A one-dimensional cluster ABCD with contact forces

The real line holds one particle A of mass 9, one particle B of mass 4, one particle C of mass 4 and one particle D of mass 9. H = Σpᵢ²/2mᵢ + Σgᵢⱼδ(xᵢ − xⱼ) over six pairs (ħ = 1), where g(AB) = 2, g(AC) = −1, g(AD) = −2, g(BC) = −2, g(BD) = −4 and g(CD) = −1. Is ABCD stable, and where is the bottom E of its spectrum?

Decimal bounds, including those on the margin of stability, are rounded outwards (lower ones down, upper ones up). Percentages come from the printed bounds.

A pair of reduced mass μ has the cusp exp(−κ|x|), with κ = −μg: κ(AB) = −2 × 36/13 = −72/13, κ(AC) = 1 × 36/13 = 36/13, κ(AD) = 2 × 9/2 = 9, κ(BC) = 2 × 2 = 4, κ(BD) = 4 × 36/13 = 144/13 and κ(CD) = 1 × 36/13 = 36/13. So AC is bound at −½ × 36/13 × 1 = −18/13, AD is bound at −½ × 9 × 2 = −9, BC is bound at −½ × 4 × 2 = −4, BD is bound at −½ × 144/13 × 4 = −288/13 and CD is bound at −½ × 36/13 × 1 = −18/13.

Hall–Post: the internal kinetic energy is the sum of the pairs' relative ones with weights (mᵢ + mⱼ)/26, and each weight divides that pair's energy. Dropping the AB repulsion leaves E ≥ −(18/13)/(1/2) − 9/(9/13) − 4/(4/13) − (288/13)/(1/2) − (18/13)/(1/2) = −986/13 ≥ −75.8462.

Barta: E is at least the least Hψ/ψ of any positive ψ. The product ψ of the six cusps cancels every δ, and decays in each gap at the rate a = Σκ of the pairs spanning it. With vᵢ = −∂ᵢ ln ψ/mᵢ, the twelve orderings up to reflection have
ordering | a | v | Hψ/ψ = −Σ½mv² | probability, rounded to sum to 1
ABCD | 81/13, 349/13, 297/13 | −9/13, −67/13, 1, 33/13 | −14581/169 | 0.0285
ABDC | 81/13, 349/13, 124/13 | −9/13, −67/13, 25/13, 31/13 | −14077/169 | 0.0682
ACBD | 81/13, 133/13, 297/13 | −9/13, −1, −41/13, 33/13 | −8965/169 | 0.0747
ACDB | 81/13, 133/13, 124/13 | −9/13, −1, 1/13, 31/13 | −2629/169 | 0.1790
ADBC | 81/13, 144/13, 124/13 | −9/13, −7/13, 5/13, 31/13 | −2557/169 | 0.1653
ADCB | 81/13, 144/13, 124/13 | −9/13, −7/13, 5/13, 31/13 | −2557/169 | 0.1653
BACD | 124/13, 349/13, 297/13 | −31/13, −25/13, 1, 33/13 | −9973/169 | 0.0186
BADC | 124/13, 349/13, 124/13 | −31/13, −25/13, 25/13, 31/13 | −9469/169 | 0.0445
BCAD | 124/13, 144/13, 297/13 | −31/13, −5/13, −17/13, 33/13 | −8173/169 | 0.0451
BDAC | 124/13, 133/13, 124/13 | −31/13, −1/13, 1/13, 31/13 | −3853/169 | 0.1169
CABD | 124/13, 133/13, 297/13 | −31/13, −1/13, −41/13, 33/13 | −10189/169 | 0.0488
CBAD | 124/13, 144/13, 297/13 | −31/13, −5/13, −17/13, 33/13 | −8173/169 | 0.0451
The least value, in ABCD, proves E ≥ −14581/169 ≥ −86.2782. The probabilities go as 1/Πa, and averaging with their unrounded values gives E ≤ −33.4500.

The v need not be a gradient. Squaring ∂ᵢ + mᵢvᵢ proves E ≥ −max Σ½mv² whenever the separation speeds of two neighbours, before and after their exchange, add up to at least −2g: −4 for AB, 2 for AC, 4 for AD, 4 for BC, 8 for BD and 2 for CD. The optimum rounds to this, with v reversed and negated in mirror images.
ordering | v | Σ½mv²
ABCD | −0.23, −3.64, 0.44, 1.66 | 39.52465
ABDC | −0.27, −3.67, 1.08, 1.86 | 39.43385
ACBD | −1.06, −1.45, −1.53, 2.38 | 39.4328
ACDB | −1.1, −1.16, −0.14, 3.95 | 39.4294
ADBC | −1.34, −0.96, 2.29, 2.9 | 39.5356
ADCB | −1.37, −0.53, 0.45, 3.84 | 39.6063
BACD | −1.26, −1.85, 0.67, 2.11 | 39.5087
BADC | −1.31, −1.91, 1.55, 2.11 | 39.5641
BCAD | −2.53, −0.41, −0.93, 2.23 | 39.4081
BDAC | −3.56, −0.05, 0.49, 2.55 | 39.4439
CABD | −2.19, 0.2, −2.57, 1.92 | 39.5708
CBAD | −1.99, −0.11, −1.34, 2.28 | 39.4174
In ABDC, for instance, AB has −3.4 − 0.6 = −4 with BADC, BD has 4.75 + 3.25 = 8 with ADBC and DC has 0.78 + 1.22 = 2 with ABCD. Hence E ≥ −39.6063.

For an upper bound, let the rate in a gap depend freely on the two groups that it separates: a = 8.2 for A–BCD, 12.6 for B–ACD, 9.6 for C–ABD, 20.7 for D–ABC, 23.6 for AB–CD, 12.3 for AC–BD and 15 for AD–BC.
ordering | probability | v | Σ½mv² | contacts Σga
ABCD | 0.0436 | −41/45, −3.85, 0.725, 2.3 | 58.24 | 16.4 − 47.2 − 20.7 = −51.5
ABDC | 0.0939 | −41/45, −3.85, 14/9, 2.4 | 55.79 | 16.4 − 94.4 − 9.6 = −87.6
ACBD | 0.0836 | −41/45, −1.025, −2.1, 2.3 | 38.46 | −8.2 − 24.6 − 82.8 = −115.6
ACDB | 0.1373 | −41/45, −1.025, −1/30, 3.15 | 25.69 | −8.2 − 12.3 − 50.4 = −70.9
ADBC | 0.1478 | −41/45, −34/45, 1.35, 2.4 | 21.47 | −16.4 − 60 − 19.2 = −95.6
ADCB | 0.1126 | −41/45, −34/45, 0.6, 3.15 | 26.87 | −16.4 − 15 − 25.2 = −56.6
BACD | 0.0283 | −3.15, −11/9, 0.725, 2.3 | 51.42 | 25.2 − 23.6 − 20.7 = −19.1
BADC | 0.0611 | −3.15, −11/9, 14/9, 2.4 | 48.98 | 25.2 − 47.2 − 9.6 = −31.6
BCAD | 0.0446 | −3.15, −0.6, −19/30, 2.3 | 46.18 | −25.2 − 15 − 41.4 = −81.6
BDAC | 0.1173 | −3.15, 1/30, 0.3, 2.4 | 31.78 | −50.4 − 24.6 − 9.6 = −84.6
CABD | 0.0714 | −2.4, −0.3, −2.1, 2.3 | 44.55 | −9.6 + 24.6 − 82.8 = −67.8
CBAD | 0.0585 | −2.4, −1.35, −19/30, 2.3 | 40.78 | −19.2 + 30 − 41.4 = −30.6
The unrounded entries give E ≤ −36.5118, and sums of 3, 8 and 24 such functions give −36.9279, −37.2872 and −37.4296 (0.68 s).

Against E ≤ −37.4296, relative gaps are 103% for Hall–Post, 131% for Barta and 5.5% for the unrounded v, whose bound is −39.4875 (10 ms). Dropping the AB repulsion lowers that to −47.746. Uncertified, the optimum's multipliers (and the trial state) give probability 0.117 (0.140) to ADBC, 0.104 (0.123) to ACDB and 0.101 (0.117) to BDAC, the trial state's three likeliest orderings, while ⟨δ⟩ is 2.15 (3.49) for AB, 4.80 (4.88) for AC, 7.96 (7.41) for AD, 6.15 (6.06) for BC, 11.00 (10.94) for BD and 6.24 (6.32) for CD.

The same bound on the fragments gives thresholds of at least −32.3274 for A + BCD, at least −26.3487 for C + ABD, −306/13 for AC + BD, at least −14.0218 for B + ACD, −13 for AD + BC, at least −5.0503 for D + ABC and −18/13 for AB + CD. So ABCD is stable, by at least 5.1022, or about 14% of |E|.